A ladder of bounds on the lowest ¹Σg⁺, ³Σu⁺ and ¹Σu⁺ levels of He₂H₂⁴⁺ (line with spacings R, 2R and R, R = 1.5 bohr)

Two electrons move in the continuum around fixed nuclei: He(1), H(1), H(2) and He(2) lie on a line in that order, with spacings R, 2R and R, where R = 1.5. In atomic units Ĥ = h₁ + h₂ + 1/r₁₂, with h = −∇²/2 − 2/r_He(1) − 1/r_H(1) − 1/r_H(2) − 2/r_He(2). Energies omit the nuclear repulsion, 2·2/1.5 + 1/3 + 2·2/4.5 + 4/6 ≈ 4.556. The point group is D∞h, of whose rotations about the z axis only multiples of 45° are used to sort the states. In each of the sectors ¹Σg⁺ (totally symmetric), ³Σu⁺ (transforming like z) and ¹Σu⁺, the levels are E₀ ≤ E₁ ≤ …, with each multiplet counted once. Enclose E₀.

Bounds are rounded outwards (lower ones and ρ down, upper ones up). Percentage gaps come from the printed numbers.

The simplest bound unites the centres. With the hydrogen-like g_A = −∇²/2 − 6/r_A, h = (1/3)g_He(1) + (1/6)g_H(1) + (1/6)g_H(2) + (1/3)g_He(2), so dropping the repulsion and filling each g's shells gives at least −36 for singlets (1s²) and −22.5 for triplets (1s 2s). The states of h below −0.89 are counted by the eigenvalues above 1 of its Birman–Schwinger kernel. Expanding that in 2024 Sturmians, with a bound on the rest, shows that eigenvalue number 24 is at most 0.978, so there are only 23: 5×σg + 4×σu + 3×πu + 2×πg + δg + δu. Gaussian orbitals |i⟩ approximate those, and πg + 3×σg + 2×σu + 2×πu more allow for correlation. Bounds on their residuals prove h ≥ Σ eᵢ|i⟩⟨i| − 0.89(1 − P), where P projects on all 34. These are the main ones used below, with their radius about the centre of charge, their mean inverse distance from each kind of centre (which shows where they sit) and their e:

orbital | √⟨r²⟩ | ⟨1/r_He(1)⟩ | ⟨1/r_H(1)⟩ | e
1σg | 2.94 | 1.04 | 0.51 | −3.2738
1σu | 2.95 | 1.05 | 0.51 | −3.2712
2σg | 2.00 | 0.48 | 0.73 | −2.2346
2σu | 2.27 | 0.54 | 0.79 | −2.0399
3σg | 3.6 | 0.35 | 0.41 | −1.3965

¹Σg⁺ has 8·9/2 (σg⊗σg) + 6·7/2 (σu⊗σu) + 5·6/2 (πu⊗πu) + 3·4/2 (πg⊗πg) + 1·2/2 (δg⊗δg) + 1·2/2 (δu⊗δu) = 80 configurations. ³Σu⁺ has 8·6 (σg⊗σu) + 5·3 (πu⊗πg) + 1·1 (δg⊗δu) = 64 configurations. ¹Σu⁺ has 8·6 (σg⊗σu) + 5·3 (πu⊗πg) + 1·1 (δg⊗δu) = 64 configurations. Without repulsion a configuration has its bare energy, the sum of its e. A state with an electron outside P is only known to lie above −3.2738 − 0.89 = −4.1638, a ceiling on every bound from these orbitals. Bazley's projection restores part of the repulsion: by Cauchy–Schwarz, 1/r₁₂ is at least the operator that is (Q r₁₂ Q)⁻¹ on a set Q of configurations and 0 elsewhere, so that replacement lowers every level.

Alone in Q, a configuration is lifted by 1/⟨r₁₂⟩, which is less than its true ⟨1/r₁₂⟩, while the others stay at their bare energies. The lowest few are:

sector | configuration | bare | ⟨r₁₂⟩ | bare + 1/⟨r₁₂⟩ | ⟨1/r₁₂⟩
¹Σg⁺ | (1σg)² | −3.2738 − 3.2738 = −6.5476 | 3.408 | −6.25 | 0.688
¹Σg⁺ | (1σu)² | −3.2712 − 3.2712 = −6.5424 | 3.415 | −6.25 | 0.693
¹Σg⁺ | 1σg 2σg | −3.2738 − 2.2346 = −5.5084 | 3.134 | −5.19 | 0.502
¹Σg⁺ | 1σu 2σu | −3.2712 − 2.0399 = −5.3111 | 3.179 | −5.00 | 0.556
³Σu⁺ | 1σg 1σu | −3.2738 − 3.2712 = −6.5450 | 5.687 | −6.37 | 0.180
³Σu⁺ | 1σu 2σg | −3.2712 − 2.2346 = −5.5058 | 3.299 | −5.20 | 0.387
³Σu⁺ | 1σg 2σu | −3.2738 − 2.0399 = −5.3137 | 3.342 | −5.01 | 0.412
³Σu⁺ | 1σu 3σg | −3.2712 − 1.3965 = −4.6677 | 4.178 | −4.43 | 0.321
¹Σu⁺ | 1σg 1σu | −3.2738 − 3.2712 = −6.5450 | 1.137 | −5.67 | 1.20
¹Σu⁺ | 1σu 2σg | −3.2712 − 2.2346 = −5.5058 | 3.132 | −5.19 | 0.495
¹Σu⁺ | 1σg 2σu | −3.2738 − 2.0399 = −5.3137 | 3.169 | −5.00 | 0.553
¹Σu⁺ | 1σu 3σg | −3.2712 − 1.3965 = −4.6677 | 4.136 | −4.43 | 0.365

With Q made of all configurations of the lowest orbitals (31 s in all), each sector's first two levels are bounded as follows:

orbitals | size of Q in ¹Σg⁺ | E₀ ≥ | E₁ ≥ | size of Q in ³Σu⁺ | E₀ ≥ | E₁ ≥ | size of Q in ¹Σu⁺ | E₀ ≥ | E₁ ≥
1 | 1 | −6.5424 | −6.2543 | 0 | −6.5450 | −5.5058 | 0 | −6.5450 | −5.5058
2 | 2 | −6.3692 | −5.6652 | 1 | −6.3692 | −5.5058 | 1 | −5.6653 | −5.5058
3 | 4 | −6.3674 | −5.6590 | 2 | −6.3675 | −5.3137 | 2 | −5.6613 | −5.3137
4 | 6 | −6.3665 | −5.6497 | 4 | −6.3665 | −5.2115 | 4 | −5.6498 | −5.2079
8 | 8 | −6.3665 | −5.6459 | 5 | −6.3665 | −5.2114 | 5 | −5.6463 | −5.2079
11 | 18 | −6.3661 | −5.6303 | 13 | −6.3661 | −5.2094 | 13 | −5.6307 | −5.2055
23 | 36 | −6.3661 | −5.6221 | 27 | −6.3661 | −5.2087 | 27 | −5.6225 | −5.2044
29 | 54 | −6.3660 | −5.5976 | 43 | −6.3660 | −5.2079 | 43 | −5.5987 | −5.2035
34 | 80 | −6.3659 | −5.5705 | 64 | −6.3659 | −5.2070 | 64 | −5.5710 | −5.2013

For a normalized ψ of K symmetrized correlated Gaussians, λ = ⟨Ĥ⟩ is an upper bound and r = (Ĥ − λ)ψ is the residual. If λ < ρ ≤ E₁, then (Ĥ − E₀)(Ĥ − ρ) ≥ 0, which gives Temple's E₀ ≥ λ − ‖r‖²/(ρ − λ). Even with half its kinetic energy, h is certified to stay above −6.9. So with T the electrons' kinetic energy and any s > 0, Ĥ + c ≥ (T + s)/2 for c = 13.8 + s/2. Dividing the product by Ĥ + c discounts the residual's short wavelengths, and gives the weighted bound E₀ ≥ λ − μ(ρ + c)/(ρ − λ) for a certified μ ≥ 2⟨r|(T + s)⁻¹|r⟩. Both norms are rounded up far enough to cover the rounding of λ.

¹Σg⁺ has ρ = −5.571, s = 5 and c = 16.3:

K | λ | ‖r‖² | μ | Temple's bound | weighted bound | seconds
4 | −6.321 | 5.56 | 0.0676 | −13.74 | −7.289 | 0.1
8 | −6.355 | 2.80 | 0.0154 | −9.93 | −6.566 | 0.2
16 | −6.3627 | 1.56 | 0.00245 | −8.34 | −6.3960 | 0.6
32 | −6.36383 | 0.644 | 0.000261 | −7.177 | −6.36737 | 1.6
64 | −6.363946 | 0.257 | 2.26×10⁻⁵ | −6.689 | −6.364252 | 4.2
128 | −6.3639550 | 0.0868 | 1.37×10⁻⁶ | −6.474 | −6.3639736 | 12
256 | −6.36395546 | 0.0593 | 2.12×10⁻⁷ | −6.4388 | −6.36395833 | 48

In the last row ρ − λ = 0.79295546, so the weighted bound subtracts 2.12×10⁻⁷·10.729/0.79295546 ≤ 0.00000287.

³Σu⁺ has ρ = −5.207, s = 5 and c = 16.3:

K | λ | ‖r‖² | μ | Temple's bound | weighted bound | seconds
2 | −6.248 | 8.47 | 0.188 | −14.39 | −8.252 | 0.05
4 | −6.321 | 5.56 | 0.0676 | −11.32 | −6.995 | 0.09
8 | −6.355 | 2.80 | 0.0154 | −8.80 | −6.504 | 0.2
16 | −6.3627 | 1.56 | 0.00245 | −7.72 | −6.3863 | 0.4
32 | −6.36382 | 0.513 | 0.000260 | −6.808 | −6.36632 | 1.2
64 | −6.363939 | 0.232 | 1.85×10⁻⁵ | −6.565 | −6.364117 | 3.4
128 | −6.3639464 | 0.0835 | 1.27×10⁻⁶ | −6.4362 | −6.3639586 | 11

In the last row ρ − λ = 1.1569464, so the weighted bound subtracts 1.27×10⁻⁶·11.093/1.1569464 ≤ 0.0000122.

¹Σu⁺ has ρ = −5.202, s = 5 and c = 16.3:

K | λ | ‖r‖² | μ | Temple's bound | weighted bound | seconds
4 | −5.443 | 4.71 | 0.0854 | −25.0 | −9.376 | 0.07
8 | −5.481 | 3.74 | 0.0359 | −18.9 | −6.910 | 0.2
16 | −5.498 | 1.84 | 0.00888 | −11.72 | −5.831 | 0.4
32 | −5.5027 | 0.946 | 0.00183 | −8.65 | −5.5703 | 0.8
64 | −5.50357 | 0.425 | 0.000244 | −6.92 | −5.51255 | 3.0
128 | −5.503679 | 0.142 | 2.10×10⁻⁵ | −5.975 | −5.504452 | 11
256 | −5.5036870 | 0.0689 | 1.91×10⁻⁶ | −5.733 | −5.5037573 | 45

In the last row ρ − λ = 0.3016870, so the weighted bound subtracts 1.91×10⁻⁶·11.098/0.3016870 ≤ 0.0000703.

Here are the lower bounds together. In brackets is each one's gap to the best upper bound, relative to the ionization energy (the ion's ground energy, from a separate trial function, less this level's upper bound: −3.273 + 6.363 = 3.090 for ¹Σg⁺, −3.273 + 6.363 = 3.090 for ³Σu⁺, −3.273 + 5.503 = 2.230 for ¹Σu⁺).

method | ¹Σg⁺ | ³Σu⁺ | ¹Σu⁺
united centres | −36 (959%) | −22.5 (522%) | −36 (1368%)
bare | −6.5476 (5.9%) | −6.5450 (5.9%) | −6.5450 (47%)
Bazley, one configuration | −6.5424 (5.8%) | −6.3692 (0.17%) | −5.6653 (7.2%)
Bazley, 34 orbitals | −6.3659 (0.063%) | −6.3659 (0.063%) | −5.5710 (3.0%)
Temple | −6.4388 (2.4%) | −6.4362 (2.3%) | −5.733 (10%)
weighted | −6.36395833 (0.000093%) | −6.3639586 (0.00039%) | −5.5037573 (0.0032%)
E₀ ∈ | [−6.36395833, −6.36395546] | [−6.3639586, −6.3639464] | [−5.5037573, −5.5036870]

³Σu⁺ − ¹Σg⁺ is in [−0.00000314, 0.00001193], so their order is undecided. ¹Σu⁺ − ¹Σg⁺ is in [0.86019816, 0.86027133], and the first row whose bound on ¹Σu⁺ proves that order is "Bazley, one configuration". Adding at least 4.555 for the centres puts ¹Σg⁺ above −1.809, at least 2.191 above separated ground-state He⁺ + He⁺ + H⁺ + H⁺ (−2 − 2 = −4). Adding at least 4.555 for the centres puts ³Σu⁺ above −1.809, at least 2.191 above separated ground-state He⁺ + He⁺ + H⁺ + H⁺. The lowest triplet is ³Σu⁺, as the same methods give ³Σg⁺ ≥ −5.2154, ³Πu ≥ −4.6541, ³Πg ≥ −4.6510 and at least −4.1638 in every other sector. The last trial functions have these means, which are not bounds (Σ runs over the electrons, and equivalent centres are averaged):

state | kinetic energy | r₁₂ | 1/r₁₂ | Σ1/r_He(1) | Σ1/r_H(1)
¹Σg⁺ | 3.866 | 5.72 | 0.179 | 2.101 | 1.003
³Σu⁺ | 3.866 | 5.72 | 0.179 | 2.101 | 1.003
¹Σu⁺ | 2.859 | 1.53 | 0.879 | 1.764 | 1.094